Sums of squares for the compass ladder in a field

Each cell n ∈ ℤ has two spins ½, with Pauli matrices (Xₙ, Yₙ, Zₙ) and (X′ₙ, Y′ₙ, Z′ₙ), and

H = Σₙ [−XₙXₙ₊₁ − X′ₙX′ₙ₊₁ − 2 (ZₙZ′ₙ + Zₙ + Z′ₙ)].

Bound the ground-state energy per cell, e, by writing H as a constant plus squares.

Bounds are rounded outwards (lower ones down, upper ones up), but values after ≈ are rounded to the nearest. Gaps come from the printed numbers, unless stated otherwise.

Term by term, e ≥ −8. Anticommuting terms do better: (−X′₁X′₂ − 2Z′₁)² = 5 and (−X₁X₂ − 2Z₁Z′₁)² = 5, which leaves −2Z₁, so e ≥ −2 − √5 − √5 ≥ −6.473.

A square A†A has a nonnegative mean, and a Pauli string's lies in [−1, 1]. Write ≃ for equality once summed over translates.
A = 11 − 8Z′₁ − 3Z₁Z′₁ − 3X′₁X′₂ has A†A = 203 + 48Z₁ − 176Z′₁ − 66Z₁Z′₁ − 66X′₁X′₂.
B = 11 − 8Z₁ − 3Z₁Z′₁ − 3X₁X₂ has B†B = 203 − 176Z₁ + 48Z′₁ − 66Z₁Z′₁ − 66X₁X₂.
The summand of H is then ≃ (1/66) A†A + (1/66) B†B − 203/33 − (2/33) Z₁ − (2/33) Z′₁, so e ≥ −203/33 − 2/33 − 2/33 = −69/11 ≈ −6.2727.

A better choice:
C = 9 − 4Z₁ − 5Z₂ − 5X₁X₂ − 4Y₁Y₂ has C†C = 163 − 72Z₁ − 90Z₂ − 90X₁X₂ − 72Y₁Y₂ ≃ 163 − 162Z₁ − 90X₁X₂ − 72Y₁Y₂.
D = 12 + 4Z₁ − 11Z′₁ − 5Z₁Z′₁ − 4X′₁X′₂ has D†D = 322 + 206Z₁ − 304Z′₁ − 208Z₁Z′₁ − 96X′₁X′₂ − 32Z₁X′₁X′₂.
E = 7 − 2Z′₁ − Z₁Z′₁ − Z₂Z′₂ − 12X′₁X′₂ − 11iY′₁X′₂ has E†E = 320 + 4Z₁ − 292Z′₁ − 14Z₁Z′₁ − 14Z₂Z′₂ − 124X′₁X′₂ − 22Y′₁Z₂Y′₂ + 4Z′₁Z₂Z′₂ + 22Z₁X′₁X′₂ + 2Z₁Z′₁Z₂Z′₂ ≃ 320 + 4Z₁ − 292Z′₁ − 28Z₁Z′₁ − 124X′₁X′₂ − 22Y′₁Z₂Y′₂ + 4Z′₁Z₂Z′₂ + 22Z₁X′₁X′₂ + 2Z₁Z′₁Z₂Z′₂.
F = 12 − 7Z₂ − 5Z₂Z′₂ + 2Y₁Y₂ + iY′₁X′₂ − 2X₂X₃ has F†F = 227 − 168Z₂ + 70Z′₂ − 120Z₂Z′₂ + 48Y₁Y₂ − 48X₂X₃ + 10Y′₁Z₂Y′₂ ≃ 227 − 168Z₁ + 70Z′₁ − 120Z₁Z′₁ − 48X₁X₂ + 48Y₁Y₂ + 10Y′₁Z₂Y′₂.
The summand of H is then ≃ 0.00617 C†C + 0.00356 D†D + 0.00531 E†E + 0.00926 F†F − 5.95325 − 0.19938 Z₁ − 0.01544 Z′₁ + 0.00036 Z₁Z′₁ − 0.00022 X₁X₂ − 0.00024 Y₁Y₂ + 0.0002 X′₁X′₂ + 0.02422 Y′₁Z₂Y′₂ − 0.02124 Z′₁Z₂Z′₂ − 0.0029 Z₁X′₁X′₂ − 0.01062 Z₁Z′₁Z₂Z′₂, so e ≥ −6.22807, after subtracting the sizes of the leftover strings.

Matrix-product states of bond dimension χ give e ≤ −6.062 (χ = 2), −6.12629 (χ = 4) and −6.12633 (χ = 8 to 32). From its unrounded means, the best has ⟨C†C⟩ = 1.0, ⟨D†D⟩ = 8.0, ⟨E†E⟩ = 4.9 and ⟨F†F⟩ = 1.2. With their weights these contribute 0.006 + 0.028 + 0.026 + 0.011 = 0.071 to its excess of about 0.102 over −6.22807, and the leftover strings the rest. The best product state found has −6.00000, which puts the correlation energy at about 0.12633. Gaps to −6.12633 below are fractions of that.

A semidefinite program finds the best squares built from all strings, of limited length, in a window of sites (ordered 1, 1′, 2, …), with leftover terms of H bounded by their size:

most factors | most sites spanned | window | strings | e ≥ | gap | time
1 | 1 | 4 | 13 | −6.473 | 274% | 0.02 s
1 | 1 | 12 | 37 | −6.266 | 111% | 0.03 s
2 | 2 | 4 | 40 | −6.250 | 98% | 0.03 s
2 | 2 | 10 | 112 | −6.1282 | 1.5% | 0.1 s
2 | 3 | 6 | 100 | −6.143 | 13% | 0.07 s
3 | 3 | 4 | 112 | −6.250 | 98% | 0.06 s
3 | 3 | 6 | 208 | −6.143 | 13% | 0.2 s
2 | 3 | 10 | 184 | −6.12688 | 0.44% | 0.3 s
3 | 3 | 8 | 304 | −6.1289 | 2.0% | 2 s
3 | 4 | 6 | 397 | −6.143 | 13% | 0.7 s
4 | 4 | 6 | 640 | −6.143 | 13% | 3 s

So −6.12688 ≤ e ≤ −6.12633. The lower bound comes from the row (2, 3, 10), by a separate certificate that is not printed. The row (2, 3, 10) falls from −6.12688 to −6.12699 when the squares may not use X′ₙ anywhere, −6.12699 without Xₙ, −6.12699 without Y′ₙ, −6.12699 without Yₙ and −6.12693 without ZₙY′ₙ. Dropping the identity, Zₙ or Z′ₙ alone widens its unrounded gap by under 3%. Other strings, which it uses no more than these, were not tested.

uncertified mean | best row's optimum | trial state
XₙXₙ₊₁ | 0.129 | 0.128
X′ₙX′ₙ₊₁ | 0.129 | 0.128
ZₙZ′ₙ | 0.968 | 0.968
Zₙ | 0.983 | 0.984
Z′ₙ | 0.983 | 0.984
YₙYₙ₊₁ | −0.124 | −0.124
Y′ₙZₙ₊₁Y′ₙ₊₁ | −0.120 | −0.120
Z′ₙZₙ₊₁Z′ₙ₊₁ | 0.967 | 0.968
ZₙX′ₙX′ₙ₊₁ | 0.125 | 0.124